Weighted clusters for the spin-1/2 ring-exchange model on a modulated simple cubic lattice, J = (0.4, 1, 0.8), K = 0.05

Spins 1/2 sit on an infinite simple cubic lattice with a periodic pattern of couplings. Its 3D cell has five sites (A1, A2, B, C1, C2), and B(−1,0,0) is B shifted by (−1,0,0) cells. Each cell's 15 bonds form three symmetry classes:
class 1, J₁ = 0.4: A1–B, A1–B(−1,0,0), A1–B(0,−1,0), A2–B, A2–B(0,−1,0), A2–B(1,−1,0) (making sheets)
class 2, J₂ = 1: A1–C1, A1–C1(−1,0,0), A1–C1(−1,1,0), A2–C2(0,0,1), A2–C2(1,0,1), A2–C2(1,−1,1) (making sheets)
class 3, J₃ = 0.8: C1–C2, C1–C2(0,−1,0), C1–C2(1,−1,0) (making sheets)
H = Σ J Sᵢ·Sⱼ + K Σ R counts each bond once, with K = 0.05 and ħ = 1. Each cell has a term R on the rings A1–C1(−1,0,0)–C2(−1,0,0)–C1(−1,1,0), A1–C1(−1,0,0)–C2(0,−1,0)–C1, A1–C1(−1,1,0)–C2–C1, A2–C2(0,0,1)–C1(0,0,1)–C2(1,−1,1), A2–C2(0,0,1)–C1(0,1,1)–C2(1,0,1) and A2–C2(1,−1,1)–C1(1,0,1)–C2(1,0,1). It is the cyclic permutation of the four spins plus its inverse. Bound the ground-state energy per site, e.

Bounds are rounded outwards (lower ones down, upper ones up). Unless stated otherwise, gaps and percentages come from the printed numbers.

Let c₁, c₂, c₃ be the means of ⟨S·S⟩ over each class and r that of ⟨R⟩ over the rings. Then e = 0.48 c₁ + 1.2 c₂ + 0.48 c₃ + 0.06 r. One bond has S·S = −3/4, 1/4 at total spin 0, 1, with levels −0.3, 0.1 in class 1; −0.75, 0.25 in class 2; −0.6, 0.2 in class 3. R lies between −2 and 2. Term by term, e ≥ −(6/5) × 0.3 − (6/5) × 0.75 − (3/5) × 0.6 − (6/5) × 0.1 = −1.7400.

Any state bounds e from above. These repeat a unit along the given cell vectors, perhaps with commuting or disjoint gates on top, so that interval arithmetic can evaluate them on the infinite lattice.
optimized unit | repeated by | e ≤
ten unentangled spins | (1,0,0) (0,1,2) (0,1,0) | −0.54 + 10⁻⁶
one 10-site cluster | (1,0,0) (0,1,2) (0,1,0) | −0.5764
one 10-site cluster joined by two 4-site gates | (1,0,0) (0,1,2) (0,1,0) | −0.6061

For Anderson's cluster bound, spread one cell's total couplings, 2.4 for c₁, 6 for c₂, 2.4 for c₃ and 0.3 for r, over the matching terms in a cluster, to make an operator W. Averaged over its symmetry copies, ⟨W⟩ = 5e in the ground state, so e ≥ λ/5 for its lowest eigenvalue λ. The weights can be tuned, and other terms added with weights that cancel over equivalent places, since neither changes that average. These are six of 48 clusters tried with tuned weights, each the best trade-off of bound and simplicity in its size range, except V, picked as a weaker contrast:
I, a square with three of its 16 neighbours: A1, C1, C2, C1(−1,1,0), A2(−1,0,−1), B, C1(−1,0,0)
II, a class-2 bond with seven of its ten neighbours: A1, C1, B(−1,0,0), C1(−1,0,0), C1(−1,1,0), C2, C2(0,−1,0), B, B(0,−1,0)
III, A1 with its six neighbours and four further sites: A1, C1, C1(−1,0,0), C1(−1,1,0), C2, C2(−1,0,0), C2(0,−1,0), A2(−1,0,−1), B, B(−1,0,0), B(0,−1,0)
IV, a class-2 bond with nine of its ten neighbours and two further sites: A1, C1, B(−1,0,0), A1(1,0,0), A1(1,−1,0), B, B(0,−1,0), C1(−1,0,0), C1(−1,1,0), C2, C2(0,−1,0), C1(0,1,0), C1(0,−1,0)
V, a class-2 hexagon with seven of its 20 neighbours: A1, C1, A1(1,0,0), C1(0,1,0), A1(0,1,0), C1(−1,1,0), C2, B(1,0,0), B(−1,0,0), B(0,1,0), B(0,−1,0), B(1,−1,0), B(−1,1,0)
VI, a class-3 bond with eight of its ten neighbours and six further sites: C1, C2, A1, A1(1,0,0), A2(0,0,−1), A2(−1,0,−1), B, B(0,−1,−1), C1(0,1,0), C2(0,−1,0), C1(−1,1,0), C2(1,−1,0), C1(1,0,0), C1(−1,0,0), C2(1,0,0), C2(−1,0,0)

The table has certified lower bounds on e, with the number of free weights in brackets. The gap is from a row's best bound to the best trial state's energy, relative to 0.6211, that state's depth below the infinite-temperature energy 0.015.
cluster | sites | bonds by class | equal weights | tuned weights | added pair terms | added four-site terms | gap | seconds
I | 7 | 1+4+2 | −0.8448 | −0.8098 (2) | −0.8032 (5) | −0.8006 (10) | 31% | <0.1
II | 9 | 3+3+4 | −0.7480 | −0.7456 (3) | −0.7433 (10) | −0.7403 (93) | 22% | 0.4
III | 11 | 3+6+6 | −0.7485 | −0.7305 (2) | −0.7305 (4) | −0.7305 (20) | 20% | 0.2
IV | 13 | 5+7+6 | −0.7687 | −0.7187 (8) | −0.7090 (23) | not run | 17% | 2
V | 13 | 6+6+3 | −0.7634 | none free | −0.7617 (1) | −0.7617 (5) | 25% | 0.6
VI | 16 | 4+12+11 | −0.7650 | −0.7531 (7) | −0.7430 (16) | not run | 22% | 20
On IV, tuned weights close 31% of the gap from −0.7687 and added pair terms 6.0%. The 13 sites of IV beat the 16 of VI by 0.034.

Number the sites of IV from 1 to 13. Each row's terms share its weight evenly.
for | terms | equal weight | mean in a ground state of that W | tuned weight
c₁ | 1–3 | 0.48 | −0.295 | 0.77
c₁ | 1–6, 1–7 | 0.96 | −0.295 | 1.55
c₁ | 4–6, 5–7 | 0.96 | −0.354 | 0.08
c₂ | 1–2 | 6/7 | −0.281 | 1.91
c₂ | 1–8, 1–9 | 12/7 | −0.363 | 2.12
c₂ | 2–4, 2–5 | 12/7 | −0.340 | 1.62
c₂ | 4–12, 5–13 | 12/7 | −0.488 | 0.35
c₃ | 2–10, 2–11 | 0.8 | −0.260 | 1.71
c₃ | 8–11, 9–10 | 0.8 | −0.444 | 0.34
c₃ | 10–12, 11–13 | 0.8 | −0.346 | 0.35
r | 1–8–11–2, 1–9–10–2 | 0.15 | 0.061 | 0.16
r | 4–2–10–12, 5–13–11–2 | 0.15 | 0.235 | 0.14
Equal weights let c₂ be −0.488 on 4–12 but −0.281 on the equivalent 1–2. Tuning gives these two terms the weights 0.18 and 1.9, and both means become −0.346 in a mixture of the tuned W's lowest states. For total Sᶻ = 1/2, 3/2, 5/2, 7/2, 9/2, W's lowest levels are −3.5935, −3.5935, −3.4372, −3.1869, −2.7521, and no other sector goes below the least of them. With these rounded weights, interval Cholesky factorization proves W ≥ −3.5935, so e ≥ −0.7187.

That optimum still tells apart operators that the lattice makes equivalent. Added terms equalize the sets (a), (b) and (c) in turn, each the best of up to four tried, using eight of the 15 further free weights.
set | added terms | mean just before its turn | weight
(a) | S·S on 2–8, 2–9 | 0.235 | −0.05
(a) | S·S on 2–12, 2–13 | 0.215 | −1.02
(a) | S·S on 8–9 | 0.247 | 0.25
(a) | S·S on 8–13, 9–12 | 0.234 | 0.26
(a) | S·S on 10–11 | 0.241 | 0.56
(b) | S·S on 1–12, 1–13 | −0.208 | 0.2
(b) | S·S on 4–9, 5–8 | −0.291 | −0.2
(c) | S·S on 2–6, 2–7 | 0.229 | −1.15
(c) | S·S on 3–8, 3–9 | 0.242 | 0.48
(c) | S·S on 6–9, 7–8 | 0.241 | 0.23
(c) | S·S on 6–12, 7–13 | 0.242 | 0.44
The twelve earlier weights are now 0.86, 1.54, 0, 2.01, 2.15, 1.66, 0.18, 1.9, 0.29, 0.21, 0.17, 0.13. With this rounding, W ≥ −3.5533, so e ≥ −0.7107, a gain of 0.008. With unrounded weights, the three steps bring 58%, 23% and 19% of the gain. The table's −0.7090 comes from a separate certificate, with all 23 free weights tuned to seven decimals.

The best lower bound is the table's entry for IV with added pair terms, whose certificate isn't printed. So −0.7090 ≤ e ≤ −0.6061, which is 0.0661 to 0.1690 below the unentangled state's −0.54. Diagonalizing 20 sites with periods (2,−1,0) (1,0,1) (0,2,0) gives an uncertified −0.6057, which the upper bound rules out for the infinite lattice.
uncertified mean | optimum of cluster IV | best trial state | difference × coefficient in e
c₁ | −0.3169 | −0.2469 | 0.0336
c₂ | −0.3347 | −0.3039 | 0.0370
c₃ | −0.3305 | −0.2612 | 0.0333
r | 0.0561 | 0.0394 | −0.0010
The last column adds up to 0.1029, which is cluster IV's gap.

Retuning cluster IV, without added terms, at other values of K gives these bounds, beside its uncertified means:
K | e ≥ | c₁ | c₂ | c₃ | r
−0.55 | −1.2087 | −0.25 | −0.23 | −0.23 | 1.06
−0.35 | −0.9783 | −0.29 | −0.29 | −0.29 | 0.85
−0.15 | −0.8070 | −0.31 | −0.33 | −0.34 | 0.57
0.25 | −0.8283 | −0.27 | −0.27 | −0.22 | −0.88
0.45 | −1.0881 | −0.23 | −0.20 | −0.17 | −1.21
0.85 | −1.7127 | −0.18 | −0.15 | −0.16 | −1.35
Used as a trial state at another K, the original ground state has energy e + (1.2 r)(K − 0.05), which can't be below that row's bound. Since e ≤ −0.6061, K = 0.25 gives r ≥ (−0.8283 + 0.6061)/0.24 ≥ −0.926 and K = −0.35 gives r ≤ (−0.9783 + 0.6061)/(−0.48) ≤ 0.776.